Closed-form bounds for a C₂₁H₁₅ radical with four hexagons in the Hubbard model

The molecule is C₂₁H₁₅, with the SMILES [CH2]c1c2ccccc2cc2ccc3ccc(C=C)cc3c12. Its 21 carbons, numbered in that order, have one π orbital each, and the 24 bonds are 1–2–…–18, 19–20–21, 2–21, 3–8, 10–21, 13–20 and 16–19. The Hamiltonian is H = −t Σ hᵢⱼ + U Σ nᵢ↑nᵢ↓, where hᵢⱼ = Σσ (c†ᵢσ cⱼσ + h.c.) hops along a bond. Here t = 1 and U = 4, so energies are in units of t.

We bracket E₀, the lowest energy of this finite lattice model with 21 π electrons, from the bond graph and its spectrum. Working figures are rounded, while bounds come from interval arithmetic.

Bounds are rounded outwards (lower ones down, upper ones up), and working figures to the nearest. Gaps and percentages come from the printed bounds, and a percentage after “at least” is rounded down.

The graph is bipartite, with the 11 atoms 1, 3, 5, 7, 9, 11, 13, 15, 17, 19 and 21 on one sublattice and 10 on the other, so by Lieb's theorem the ground state has spin 1/2. Its adjacency matrix A has one zero eigenvalue, and the others are ±x, where y = x² solves y¹⁰ − 24y⁹ + 241y⁸ − … + 144 = 0. So x = 2.5274, 2.2218, 1.8729, 1.6151, 1.5040, 1.1959, 1.1243, 0.8346, 0.7919 and 0.5286. Dropping the repulsion gives E₀ ≥ −2Σx ≥ −28.434.

At half filling the repulsion equals 2Σ(nᵢ − 1)². Shared equally among each atom's bonds, it leaves 24 dimers, whose lowest states are singlets at w/2 − √(w²/4 + 4), with w the mean of 4/degree over the two ends.

degrees | bonds | w | energy ≥
1 and 2 | 1 | 3 | −1.0000
1 and 3 | 1 | 8/3 | −1.0704
2 and 2 | 5 | 2 | −1.2361
2 and 3 | 11 | 5/3 | −1.3334
3 and 3 | 6 | 4/3 | −1.4416

These add up to −31.5679, worse than dropping the repulsion. Give each atom all of its repulsion and half of each hop. Its d neighbours act as one orbital with hopping √d/2, so that star's lowest energy is 1 − √(1 + d). With two of degree 1, 11 of degree 2 and eight of degree 3, E₀ ≥ −2×0.4143 − 11×0.7321 − 8×1.0000 = −16.8817.

Langer and Mattis's bound splits H − 21 by spin, into two copies of Tσ + Σsᵢ(nᵢσ − ½), where Tσ is one spin's hopping and sᵢ = 2nᵢ,−σ − 1 = ±1 is conserved. With s the diagonal matrix of those signs, each is at least −½tr√(A² + 1 − (As + sA)). Changing sign on one sublattice reverses only the last term, so by concavity it can be dropped:
E₀ ≥ 21 − tr√(A² + 1) ≈ 21 − 2(2.7180 + 2.4365 + 2.1231 + 1.8996 + 1.8061 + 1.5589 + 1.5047 + 1.3025 + 1.2756 + 1.1311) − 1 = −15.5122, and the certified bound is E₀ ≥ −15.513.

For upper bounds, let the two spins fill the negative levels of −A with opposite staggered potentials ±Δ. At Δ = 1.5, with ω = √(x² + Δ²), each eigenvalue ±x contributes −x²/ω to the hopping energy and Δ/ω to the total staggered moment.

x | eigenvalues | ω | x²/ω | Δ/ω
2.5274 | 2 | 2.939 | 2.173 | 0.510
2.2218 | 2 | 2.681 | 1.841 | 0.559
1.8729 | 2 | 2.400 | 1.462 | 0.625
1.6151 | 2 | 2.204 | 1.184 | 0.681
1.5040 | 2 | 2.124 | 1.065 | 0.706
1.1959 | 2 | 1.918 | 0.746 | 0.782
1.1243 | 2 | 1.875 | 0.674 | 0.800
0.8346 | 2 | 1.717 | 0.406 | 0.874
0.7919 | 2 | 1.696 | 0.370 | 0.884
0.5286 | 2 | 1.590 | 0.176 | 0.943
0.0000 | 1 | 1.500 | 0.000 | 1.000

The hopping energy is −20.194, and the moment per atom is m = 0.7490. Each atom's double occupancy is (1 − mᵢ²)/4, and uneven moments only lower the total, so this spin-density wave's repulsion is at most 21(1 − m²) ≈ 9.219, and E₀ ≤ −10.975. A self-consistent unrestricted determinant reaches −11.039, with |n↑ − n↓| = 0.88 (1), 0.87 (18), 0.78 (9), 0.77 (7, 11, 12, 14, 15, 17, 19), 0.76 (4, 5, 6), 0.68 (2, 3, 21) and 0.67 (8, 10, 13, 16, 20) on the atoms in brackets.

A product of singlets puts the six-electron ground state on the hexagons {2, 3, 8, 9, 10, 21} and {13, 14, 15, 16, 19, 20} (at most −3.6687 each) and the two-electron one on 4–5, 6–7, 11–12 and 17–18 (2 − √8 = −0.8284 each), and leaves one electron on atom 1. The other eight bonds average to zero, so E₀ ≤ −10.651.

With the unrestricted determinant, −15.513 ≤ E₀ ≤ −11.039, a gap of 41% of that state's binding energy from separate atoms. A matrix-product state of bond dimension 200 reaches −13.376, so at least 52% of that gap is on the upper side. Redoing the closed-form constructions at other U gives:

U | E₀ ≥ | ≤ spin-density wave | ≤ product of singlets | gap to the best of these
0.5 | −26.069 | −25.814 | −21.612 | 0.99%
1 | −23.968 | −23.203 | −19.448 | 3.3%
2 | −20.464 | −18.058 | −15.763 | 13%
8 | −10.075 | −5.854 | −5.984 | 68%
16 | −5.680 | −2.981 | −3.105 | 83%